Effective mass along ∇x from the ground state's density, in a body-centred tetragonal lattice with space group I4₁

In the infinite continuum, H = −∇² + (∇²√ρ)/√ρ has ground state √ρ, where

ρ = 1 + 0.35 C₁ + 0.35 C₂
C₁ = cos x cos z − cos y sin z
C₂ = cos(2x − y) cos z + cos(x + 2y) sin z

The coordinates are the phases of the reciprocal basis vectors, in which ∇² = ∂x² + ∂y² + 0.75∂z². For small k along ∇x the lowest band is φ|k|². Bound φ = m/m*, which is also a mean-field condensate's superfluid fraction at this density.

Bounds and percentage ranges are rounded outwards (lower limits down, upper ones up). Percentages come from the printed numbers.

For periodic u, the state √ρ exp(iκ(x + u)) has energy κ²J, where J = ⟨ρ|∇(x + u)|²⟩ is a mean over the cell. The best u is exact to order κ², so φ = min J. Subdividing the cell proves 0.18 ≤ ρ ≤ 1.82, so φ ≥ 0.18. By Cauchy–Schwarz, any conserved current also gives a lower bound. A uniform one gives φ ≥ 1/⟨1/ρ⟩ ≥ 0.84, and straight streamlines (Leggett) the mean of each line's harmonic mean, φ ≥ 0.88. At fixed x, ρ averages to 1, so no u(x) improves on φ ≤ 1.

Any u has a residual r = ∇·ρ∇(x + u), and correcting it would lower J by exactly ⟨r (−∇·ρ∇)⁻¹ r⟩. Replacing ρ there by its extremes puts the minimum between J − R/0.18 and J − R/1.82, where R = ⟨r (−∇²)⁻¹ r⟩. These 25 waves are needed, with −∇²f = tf:

wave | t | mean square
f₁ = sin x cos z | 1.75 | 1/4
f₂ = sin(2x − y) cos z | 5.75 | 1/4
f₃ = sin(x + 2y) sin z | 5.75 | 1/4
f₄ = sin(x + y) | 2 | 1/2
f₅ = sin(x − y) | 2 | 1/2
f₆ = sin 2x | 4 | 1/2
f₇ = sin(x + y) sin 2z | 5 | 1/4
f₈ = sin(x + y) cos 2z | 5 | 1/4
f₉ = sin(x − y) sin 2z | 5 | 1/4
f₁₀ = sin(x − y) cos 2z | 5 | 1/4
f₁₁ = sin 2x sin 2z | 7 | 1/4
f₁₂ = sin 2x cos 2z | 7 | 1/4
f₁₃ = sin 2y sin 2z | 7 | 1/4
f₁₄ = sin(3x − y) | 10 | 1/2
f₁₅ = sin(x + 3y) | 10 | 1/2
f₁₆ = sin(2x + 2y) sin 2z | 11 | 1/4
f₁₇ = sin(2x − 2y) sin 2z | 11 | 1/4
f₁₈ = sin(3x + y) sin 2z | 13 | 1/4
f₁₉ = sin(3x − y) cos 2z | 13 | 1/4
f₂₀ = sin(x + 3y) cos 2z | 13 | 1/4
f₂₁ = sin(x − 3y) sin 2z | 13 | 1/4
f₂₂ = sin(4x − 2y) | 20 | 1/2
f₂₃ = sin(2x + 4y) | 20 | 1/2
f₂₄ = sin(4x − 2y) cos 2z | 23 | 1/4
f₂₅ = sin(2x + 4y) cos 2z | 23 | 1/4

∇x·∇C₁ = −f₁ and ∇x·∇C₂ = −2 f₂ − f₃. So u = 0 has r = −0.35 f₁ − 0.7 f₂ − 0.35 f₃ and R = 0.35²×(1/4)/1.75 + 0.7²×(1/4)/5.75 + 0.35²×(1/4)/5.75 ≈ 0.04413, giving 0.754 ≤ φ ≤ 0.976, which gains nothing from below. Next vary u in f₁, f₂ and f₃.

−∇·(C₁∇f₁) = (1/2) f₆ − (5/8) f₇ − (5/8) f₉ + (7/8) f₁₂
−∇·(C₂∇f₁) = (1/4) f₅ − (1/8) f₁₀ − (3/8) f₁₃ + (3/4) f₁₄ + (7/8) f₁₆ + (9/8) f₁₉
−∇·(C₁∇f₂) = (3/4) f₅ + (9/8) f₁₀ − (11/8) f₁₁ + (7/4) f₁₄ − (15/8) f₁₇ + (17/8) f₁₉
−∇·(C₂∇f₂) = (13/8) f₁₈ + (13/8) f₂₁ + (5/2) f₂₂ + (23/8) f₂₄
−∇·(C₁∇f₃) = −(3/4) f₄ + (9/8) f₈ + (11/8) f₁₃ − (7/4) f₁₅ + (15/8) f₁₆ + (17/8) f₂₀
−∇·(C₂∇f₃) = (13/8) f₁₈ − (13/8) f₂₁ + (5/2) f₂₃ − (23/8) f₂₅

With coefficients c₁, c₂ and c₃, J = 1 + 0.175 c₁ + 0.35 c₂ + 0.175 c₃ + 0.4375 c₁² + 1.4375 c₂² + 1.4375 c₃². Near its minimum, u = −0.2 f₁ − 0.12 f₂ − 0.06 f₃ has J ≈ 0.9559 and
r = −0.01 f₂ − 0.005 f₃ − 0.01575 f₄ + 0.049 f₅ + 0.035 f₆ − 0.04375 f₇ + 0.023625 f₈ − 0.04375 f₉ + 0.0385 f₁₀ − 0.05775 f₁₁ + 0.06125 f₁₂ + 0.002625 f₁₃ + 0.126 f₁₄ − 0.03675 f₁₅ + 0.100625 f₁₆ − 0.07875 f₁₇ + 0.102375 f₁₈ + 0.168 f₁₉ + 0.044625 f₂₀ + 0.034125 f₂₁ + 0.105 f₂₂ + 0.0525 f₂₃ + 0.12075 f₂₄ − 0.060375 f₂₅.
Then R ≈ 0.00395 (its largest parts being 20% from f₁₄, 15% from f₅ and 14% from f₁₉), so 0.933 ≤ φ ≤ 0.954. The best u has the symmetry of ∇x·∇ρ, and all such waves up to a cutoff give:

symmetrized waves in u | J ≤ | φ ≥ | φ ≤ | width/(1 − φ) | time
20 with t ≤ 5.75 | 0.955 | 0.937 | 0.954 | 35% | 1 ms
50 with t ≤ 11.75 | 0.9530 | 0.9435 | 0.9521 | 17% | 1 ms
114 with t ≤ 20 | 0.9514 | 0.9487 | 0.9512 | 5.1% | 6 ms
260 with t ≤ 35.75 | 0.95083 | 0.95044 | 0.95079 | 0.71% | 10 ms
362 with t ≤ 45 | 0.95079 | 0.95054 | 0.95077 | 0.47% | 16 ms

So 1.05177 ≤ m*/m ≤ 1.05204. The table's percentages take 1 − φ as 0.04923. Second order in ρ − 1 gives 1 − 0.04413, which is provably too high, by 10% to 11% of 1 − φ. Along ∇z, φ lies in [0.9631, 0.9633], so that direction is lighter.

Changing the modulation gives:

ρ | second order | certified φ
1 + 0.175 C₁ + 0.175 C₂ | 0.9890 | [0.9887, 0.9888]
1 + 0.35 C₂ | 0.9734 | [0.9725, 0.9726]
1 + 0.35 C₁ | 0.9825 | [0.9819, 0.9820]